The shared triton in the enol of malonyl chloride

In the enol of malonyl chloride (SMILES O=C(Cl)/C=C(\O)Cl), let x be the part of the nuclei's displacement that changes sign when the triton moves from one O to the other, and y the accompanying part that does not, in mass-weighted units of 0.619 and 0.629 √u Å. In cm⁻¹, on the whole plane,

H = −44 ∂²/∂x² − 42.6 ∂²/∂y² + V(x) + 1920(y − x²)², V = −2081x² + 1086x⁴.

The surface was fitted to MP2/def2-TZVP energies near the valley, for |x| ≤ 1 (rms error 40 cm⁻¹); the rounded numbers define H. With other modes frozen and an approximate barrier, its splittings can be far from the molecule's. Bound the lowest levels that are even and odd in x, E₀ and E₁, and δ = E₁ − E₀. All claims are about this model, not about experiment.

Bounds, including intermediate ones, derived ones and any figure marked "at least", are rounded outwards (lower ones down, upper ones up). Percentages and values of δ come from the printed numbers.

The valley y = x² has minima of −996.9 at x = ±0.979. At each x, the motion in y is an oscillator with ground energy √(42.6·1920) ≥ 285.993. Replacing it by that number lowers H (Brattsev and Epstein's form of the Born–Oppenheimer bound). The remaining −44 d²/dx² + V has certified levels above −600.749 and −591.112, so E₀ and E₁ are at least −314.756 and −305.119.

The same oscillator state, f(x)exp(−a(y − x²)²/2) with a = √(1920/42.6), gives Born and Huang's upper bounds. Its dependence on x adds 2·44·ax² ≤ 590.8x² to V, and the levels are at most 67.729 and 127.226. Holding the Gaussian at y = 0.75 instead turns V into 1080 − 4961x² + 3006x⁴, and gives −51.107 and −48.752.

For a convergent lower bound, set aside 0.2 of the spring as a fixed oscillator:

1920(y − x²)² = 384(y − 0.75)² + 1536S² − (384/0.8)(x² − 0.75)², S = y − 0.75 − (x² − 0.75)/0.8.

V plus the negative term is about −16656.24 + 4941.4x² + 606(x² − 5.2)². So H is two oscillators, with quanta 932.57 and 255.80, plus squares. Bazley and Fox's S² ≥ SPS, with P the projector on products of N states in x, of one parity, and L in y, and the like for the other square, leaves a finite matrix. The upper ends are Ritz values in (N + 1) × (L + 1) states. Past 8 × 6, each row is the tightest on E₀ of three sizes tried.

N × L | E₀ | E₁ | δ | time
3 × 2 | [−10344, −34] | [−9355, −59] | [−9321, 10285] | 20 ms
4 × 3 | [−8352, −116] | [−7336, −118] | [−7220, 8234] | 20 ms
6 × 4 | [−4204, −140] | [−3136, −129] | [−2996, 4075] | 30 ms
8 × 6 | [−144.7, −142.3] | [−132.6, −131.5] | [9.7, 13.2] | 40 ms
11 × 8 | [−142.538, −142.468] | [−131.753, −131.676] | [10.71, 10.87] | 60 ms
11 × 14 | [−142.4836, −142.4824] | [−131.69221, −131.69167] | [10.7901, 10.7920] | 200 ms

This passes the adiabatic lower bound at 8 × 6. Relative to the zero-point energy 854, that bound is off by 20%, Born and Huang's by 25% and the fixed Gaussian's by 11%. For this model of the enol of malonyl chloride with a triton, the best bounds above give 10.7901 ≤ δ ≤ 10.7920. Differences of one-sided bounds are not bounds: the valley alone gives δ ≈ 9.637 (too low), Born and Huang's state gives δ ≈ 59.497 (too high) and the fixed Gaussian gives δ ≈ 2.355 (too low). E₀ lies below the saddle's energy plus the zero-point energy in y, by at least 420.

Gaps and ratios use the printed bounds unless stated. Intermediate decimals and uncertified values are each rounded from full precision.